The mixture A₃B₂C in a three-dimensional trap, with Coulomb forces

Three bosons A of mass 1, two bosons B of mass 1 and one particle C of mass 4 move in ℝ³, each with p²/2m + ½mx² (ħ = ω = 1). A pair at distance r has V = 0.25/r for AA, V = 0.75/r for AB, V = 0.25/r for AC, V = 2.25/r for BB and V = 0.75/r for BC. E is the ground-state energy.

Bounds, including those on the pairs' levels, are rounded outwards (lower ones down, upper ones up). The gap and percentages come from the printed numbers.

The total mass is 3 + 2 + 4 = 9. Post's identity makes H − 3/2 a sum of pair terms ½wp² + ½kr² + V, with k = mm′/9 and w = (m + m′)²/(9mm′). Bazley's projection certifies their levels.
pair | number | k | w | √(wk) | first order | level ≥
AA | 3 | 1/9 | 4/9 | 0.2222 | 0.3333 + 0.1995 | 0.5140
AB | 6 | 1/9 | 4/9 | 0.2222 | 0.3333 + 0.5984 | 0.8022
AC | 3 | 4/9 | 25/36 | 0.55556 | 0.8333 + 0.2523 | 1.0727
BB | 1 | 1/9 | 4/9 | 0.2222 | 0.3333 + 1.7952 | 1.4369
BC | 2 | 4/9 | 25/36 | 0.55556 | 0.8333 + 0.7569 | 1.4900
So E ≥ 1.5 + 3 × 0.5140 + 6 × 0.8022 + 3 × 1.0727 + 1.4369 + 2 × 1.4900 = 15.4902.

The internal kinetic energy of A₃ and B₂ can be reshared, since any normalized mix of pᵢ − P/N, pⱼ − P′/N′ and two species' relative momentum is conjugate to r, with P and P′ their total momenta. A share s from N bosons of total mass M gives like pairs w = 4s/M, and n unlike pairs √w = Σ√(s(N − 1)²/Mn) + √((M + M′)²/9MM′n). A gives 0.32 (was 1/3) to AA, 0.15 (was 2/9) to AB and 0.53 (was 4/9) to AC; B gives 0.31 (was 1/3) to AB, 0.17 (was 2/9) to BB and 0.52 (was 4/9) to BC (1.1 s to optimize).
pair | w, rounded down | √(wk) | first order | level ≥
AA | 0.32 × 4/3 ≥ 0.42666 | 0.2177 | 0.3266 + 0.2015 | 0.5086
AB | [√(0.15 × 2/9) + √(0.31 × 1/12) + √(25/324)]² ≥ 0.38573 | 0.2070 | 0.3105 + 0.6200 | 0.7869
AC | [√(0.53 × 4/9) + √(49/324)]² ≥ 0.76427 | 0.5828 | 0.8742 + 0.2463 | 1.1087
BB | 0.17 × 2 ≥ 0.34000 | 0.194365 | 0.2915 + 1.9196 | 1.4112
BC | [√(0.52 × 1/4) + √(1/4)]² ≥ 0.74055 | 0.5737 | 0.8606 + 0.7449 | 1.5104
Now E ≥ 1.5 + 3 × 0.5086 + 6 × 0.7869 + 3 × 1.1087 + 1.4112 + 2 × 1.5104 = 15.5053.

From above take exp(−½Σar²), with a = 0.088 for AA, 0.052 for AB, 0.4 for AC, −0.029 for BB and 0.34 for BC. A pair has ⟨r²⟩ = (3/2)R and ⟨1/r⟩ = 2/√(πR), where R is its resistance in a network of conductances a. Modes within A have stiffness 3 × 0.088 + 2 × 0.052 + 1 × 0.4 = 0.768 and within B have stiffness 3 × 0.052 − 2 × 0.029 + 1 × 0.34 = 0.438. Energies are rounded up.
pair | R | (3/4)a(1/m + 1/m′) | (3/4)kR | ⟨V⟩ | all such pairs
AA | 2/0.768 ≈ 2.6042 | 0.1320 | 0.2171 | 0.1749 | 1.5720
AB | (2/3)/0.768 + (1/2)/0.438 + 1/0.7460 ≈ 3.350 | 0.0780 | 0.2792 | 0.4624 | 4.9176
AC | (2/3)/0.768 + 1/1.41387 ≈ 1.57533 | 0.3750 | 0.5252 | 0.2248 | 3.3750
BB | 2/0.438 ≈ 4.5662 | −0.0435 | 0.3806 | 1.1882 | 1.5253
BC | (1/2)/0.438 + 1/0.9276 ≈ 2.2196 | 0.3188 | 0.7399 | 0.5681 | 3.2536
With the centre of mass, E ≤ 16.1435.

So 15.5053 ≤ E ≤ 16.1435. The gap 0.6382 is 10% of the trial state's Σ|⟨V⟩| = 6.30, and resharing closed 2% of Post's. Gaussians of the unrounded widths overshoot the reshared levels by totals of 0.0188 for AA, 0.2463 for AB, 0.0155 for AC, 0.2135 for BB and 0.0957 for BC, leaving 0.0484 for the trial state's extra kinetic energy and rounding.

Scaling every V gives:
V for AB | A's share to AB | Post | reshared | upper
0.15/r | 0.18 | 10.539 | 10.548 | 10.596
3/r | 0.18 | 28.570 | 28.574 | 31.734